A spin-4 Bose gas with collision energies 7, 0, 8, 6, 9: bounds for all particle numbers

N bosons of spin f = 4 share one spatial mode, so each has 9 states. With n_F the number of pairs of total spin F = 0, 2, 4, 6, 8,
H = 7 n₀ + 8 n₄ + 6 n₆ + 9 n₈.
Bound the ground-state energy E_N for every N, and the energy per pair e = lim 2E_N/N².

Bounds are rounded outwards (lower ones down, upper ones up), and the certificate's constant and x_F terms down. Gaps and percentages come from the printed numbers.

The energy per pair is linear in the fractions x_F of pairs with each F, and any condensate bounds it from above. In one Zeeman state the x_F are squared Clebsch–Gordan coefficients, and the energies are about 9 for |4⟩, 7.6 for |3⟩, 7.922 for |2⟩, 6.236 for |1⟩ and 6.711 for |0⟩. The lowest has x = (0, 50/231, 180/1001, 7/33, 56/143). Among all superpositions of two Zeeman states, the following have the two lowest interior minima. The state √p |3⟩ + √(1 − p) |−1⟩ has (38/5) p² + (6242/1001) (1 − p)² + (1384/143) p(1 − p), which is at most 5.767 at p = 0.336. The state √p |3⟩ + √(1 − p) |−2⟩ has (38/5) p² + (5664/715) (1 − p)² + (518/65) p(1 − p), which is at most 5.870 at p = 0.521. Varying all 9 amplitudes gives e ≤ 5.689, with x ≈ (0.005, 0.223, 0.094, 0.400, 0.278).

For k = 1, …, 8, the rank-k multipole's square, N + 2 Σ R_k(F) n_F with the 6j symbol R_k(F) = 9{4 4 F; 4 4 k}, isn't negative. So G_k = Σ R_k(F) x_F ≥ −1/(N − 1), which tends to 0. Minimizing over the x_F under such conditions bounds e from below. Start from e ≥ 0 at x₂ = 1, and each time impose the violated one that gains most. Bounds come from the unrounded minima.
1. G₁ = (−20 x₀ − 17 x₂ − 10 x₄ + x₆ + 16 x₈)/20 is −0.85 there. Imposing G₁ ≥ 0 gives e ≥ 4.636, at x₂ = 16/33 and x₈ = 17/33. In its place, G₃ (which was −0.22) would give 2.511, G₆ (which was −0.51) would give 2.375 and G₄ (which was −0.15) would give 0.909.
2. G₆ = (2860 x₀ − 1469 x₂ + 1030 x₄ + 601 x₆ + 16 x₈)/2860 is −16/65 there. Imposing G₆ ≥ 0 gives e ≥ 5.245, at x₂ = 160/693, x₆ = 176/315 and x₈ = 81/385. In its place, G₄ (which was −0.022) would give 4.700.
3. G₃ = (−770 x₀ − 167 x₂ + 365 x₄ − 119 x₆ + 196 x₈)/770 is −0.0829 there. Imposing G₃ ≥ 0 gives e ≥ 5.620, at x₂ ≈ 0.231, x₄ ≈ 0.089, x₆ ≈ 0.404 and x₈ ≈ 0.276. In its place, G₂ (which was −0.047) would give 5.291.
All 8 now hold. As Σ x_F = 1,
7 x₀ + 8 x₄ + 6 x₆ + 9 x₈ ≥ 5.6204 + 2.754 G₁ + 4.476 G₆ + 4.523 G₃ + 4.1806 x₀,
so for every N, 5.6204 N(N − 1) − 11.753 N ≤ 2E_N ≤ 5.689 N(N − 1). This certificate is rounded.

Unrounded, the best condensate has G₁ ≈ 0, G₂ ≈ 0.055, G₃ ≈ 0, G₄ ≈ 0.12, G₅ ≈ 0.24, G₆ ≈ 0.010, G₇ ≈ 0.11, G₈ ≈ 0.13. With its energy rounded up to 5.689, the excess of 0.0686 over 5.6204 comes from the certificate's terms (multiplier times value in the unrounded state), led by 4.476·0.0101 for G₆ (66%) and 4.1806·0.00527 for x₀ (32%). The other 2% is rounding.

Any q of the bosons have at least the q-particle ground energy, so that energy per pair also bounds e. It can be taken for the plain H, or after subtracting the best multiples of the G_k.
q | levels | e ≥, plain | e ≥, with G_k | gap | time
2 | 5 | 0.000 | 5.620 | 5.8% | <1 ms
3 | 13 | 3.385 | 5.620 | 5.8% | 0.1 s
4 | 33 | 3.385 | 5.620 | 5.8% | 0.2 s
6 | 151 | 4.456 | 5.620 | 5.8% | 0.2 s
8 | 526 | 4.763 | 5.620 | 5.8% | 0.6 s
Gaps are shares of 62/9 − 5.689, the gain over the mean pair energy. So 5.620 ≤ e ≤ 5.689. With the energy capped at that upper bound, the linear program proves that the optimal condensate has x₀ ≤ 0.017 and a spin per boson, √(20 G₁), of at most 0.71.

At finite N, the bounds on E_N are:
N | ≥ (same certificate) | ≥ (linear program at this N) | ≤ (diagonalization) | ≤ (condensate)
6 | 49.0 | 57.2 | 66.9 | 85.4
8 | 110.3 | 118.2 | 133.4 | 159.3
9 | 149.4 | 156.6 | 179.4 | 204.9
12 | 300.4 | 303.3 | 338.4 | 375.5
16 | 580.4 | 580.4 | 634.9 | 682.7